Effective mass along ∇x from the ground state's density, in a body-centred cubic lattice with space group Ia3̄d

In the infinite continuum, H = −∇² + (∇²√ρ)/√ρ has ground state √ρ, where

ρ = 1 − 0.2 C₁ + 0.15 C₂
C₁ = sin 2x cos y sin z + cyclic
C₂ = cos 4x + cos 4y + cos 4z

For small k along ∇x the lowest band is φ|k|². Bound φ = m/m*, which is also a mean-field condensate's superfluid fraction at this density. “+ cyclic” adds the two images, under x → y → z → x, of all the terms before it in its sum.

Bounds are rounded outwards (lower ones down, upper ones up). Percentages come from the printed numbers.

For periodic u, the state √ρ exp(iκ(x + u)) has energy κ²J, where J = ⟨ρ|∇(x + u)|²⟩ is a mean over the cell. The best u is exact to order κ², so φ = min J. Subdividing the cell proves 0.24 ≤ ρ ≤ 1.49, so φ ≥ 0.24. By Cauchy–Schwarz, any conserved current also gives a lower bound. A uniform one gives φ ≥ 1/⟨1/ρ⟩ ≥ 0.93, and straight streamlines (Leggett) the mean of each line's harmonic mean, φ ≥ 0.96. At fixed x, ρ averages to 1 + 0.15 cos 4x, so the best u(x) gives the harmonic mean of that, φ ≤ 0.989.

Any u has a residual r = ∇·ρ∇(x + u), and correcting it would lower J by exactly ⟨r (−∇·ρ∇)⁻¹ r⟩. Replacing ρ there by its extremes puts the minimum between J − R/0.24 and J − R/1.49, where R = ⟨r (−∇²)⁻¹ r⟩. These 20 waves are needed, with −∇²f = tf:

wave | t | mean square
f₁ = cos 2x cos y sin z | 6 | 1/8
f₂ = cos x sin 2y cos z − sin x sin y sin 2z | 6 | 1/4
f₃ = sin 4x | 16 | 1/2
f₄ = sin 2x cos 2y + sin 2x cos 2z | 8 | 1/2
f₅ = cos 3x sin 2y cos z + sin 3x sin y sin 2z | 14 | 1/4
f₆ = cos 2x cos 3y sin z − cos 2x cos y sin 3z | 14 | 1/4
f₇ = sin x sin 3y sin 2z + cos x sin 2y cos 3z | 14 | 1/4
f₈ = sin 4x cos 2y − sin 4x cos 2z | 20 | 1/2
f₉ = sin 2x cos 4y − sin 2x cos 4z | 20 | 1/2
f₁₀ = sin 3x sin 3y sin 2z − cos 3x sin 2y cos 3z | 22 | 1/4
f₁₁ = cos 2x cos 3y sin 3z | 22 | 1/8
f₁₂ = sin 4x cos 2y cos 2z | 24 | 1/8
f₁₃ = sin 2x cos 4y cos 2z + sin 2x cos 2y cos 4z | 24 | 1/4
f₁₄ = cos 5x sin 2y cos z − sin 5x sin y sin 2z | 30 | 1/4
f₁₅ = cos 2x cos 5y sin z + cos 2x cos y sin 5z | 30 | 1/4
f₁₆ = sin x sin 5y sin 2z − cos x sin 2y cos 5z | 30 | 1/4
f₁₇ = sin 4x cos 4y + sin 4x cos 4z | 32 | 1/2
f₁₈ = cos 6x cos y sin z | 38 | 1/8
f₁₉ = cos x sin 6y cos z − sin x sin y sin 6z | 38 | 1/4
f₂₀ = sin 8x | 64 | 1/2

∇x·∇C₁ = 2 f₁ + f₂ and ∇x·∇C₂ = −4 f₃. So u = 0 has r = −0.4 f₁ − 0.2 f₂ − 0.6 f₃ and R = 0.4²×(1/8)/6 + 0.2²×(1/4)/6 + 0.6²×(1/2)/16 ≈ 0.01625, giving 0.932 ≤ φ ≤ 0.990, which gains nothing from below. Next vary u in f₁, f₂ and f₃.

−∇·(C₁∇f₁) = (3/8) f₂ + f₃ + (7/8) f₅ − (7/8) f₇ + (5/4) f₈ + (11/8) f₁₀ − (3/2) f₁₂
−∇·(C₂∇f₁) = −f₁ + f₆ + 5 f₁₅ + 7 f₁₈
−∇·(C₁∇f₂) = (3/4) f₁ − (3/8) f₂ + (1/2) f₄ + (7/8) f₅ − (7/4) f₆ + (7/8) f₇ − (5/4) f₉ + (11/8) f₁₀ − (11/4) f₁₁ − (3/2) f₁₃
−∇·(C₂∇f₂) = f₂ + f₅ + f₇ + 5 f₁₄ − 5 f₁₆ + 7 f₁₉
−∇·(C₁∇f₃) = 4 f₁ + 6 f₅ − 10 f₁₄ − 12 f₁₈
−∇·(C₂∇f₃) = 16 f₁₇ + 16 f₂₀

With coefficients c₁, c₂ and c₃, J = 1 + 0.1 c₁ + 0.1 c₂ + 0.6 c₃ + 0.73125 c₁² − 0.0375 c₁c₂ − 0.2 c₁c₃ + 1.55625 c₂² + 8 c₃². Near its minimum, u = −0.074 f₁ − 0.033 f₂ − 0.038 f₃ has J ≈ 0.98310 and
r = −0.00245 f₁ − 0.000125 f₂ − 0.0068 f₃ − 0.0033 f₄ − 0.059375 f₅ + 0.02265 f₆ + 0.012125 f₇ − 0.0185 f₈ + 0.00825 f₉ − 0.029425 f₁₀ + 0.01815 f₁₁ + 0.0222 f₁₂ + 0.0099 f₁₃ + 0.10075 f₁₄ + 0.0555 f₁₅ − 0.02475 f₁₆ + 0.0912 f₁₇ + 0.1689 f₁₈ + 0.03465 f₁₉ + 0.0912 f₂₀.
Then R ≈ 0.000515 (its largest parts being 25% from f₁₇, 18% from f₁₈ and 16% from f₁₄), so 0.9809 ≤ φ ≤ 0.9828. The best u has the symmetry of ∇x·∇ρ, and all such waves up to a cutoff give:

symmetrized waves in u | J ≤ | φ ≥ | φ ≤ | width/(1 − φ) | time
8 with t ≤ 16 | 0.9831 | 0.9810 | 0.9828 | 10% | 1 ms
19 with t ≤ 26 | 0.9830 | 0.9811 | 0.9827 | 9.1% | 5 ms
45 with t ≤ 50 | 0.98256 | 0.98214 | 0.98249 | 2.0% | 2 ms
105 with t ≤ 86 | 0.982441 | 0.982419 | 0.982438 | 0.11% | 7 ms
233 with t ≤ 146 | 0.9824343 | 0.9824320 | 0.9824339 | 0.011% | 9 ms
436 with t ≤ 224 | 0.98243349 | 0.98243330 | 0.98243346 | 0.00091% | 25 ms

So 1.01788064 ≤ m*/m ≤ 1.01788081. Second order in ρ − 1 gives 1 − 0.01625, which is provably too high, by about 7.5% of 1 − φ.

Changing the modulation gives:

ρ | second order | certified φ
1 − 0.1 C₁ + 0.075 C₂ | 0.9959 | [0.9958, 0.9959]
1 + 0.1 C₁ − 0.075 C₂ | 0.9959 | [0.9959, 0.9960]
1 + 0.15 C₂ | 0.9888 | [0.9885, 0.9886]
1 − 0.2 C₁ | 0.9950 | [0.9948, 0.9949]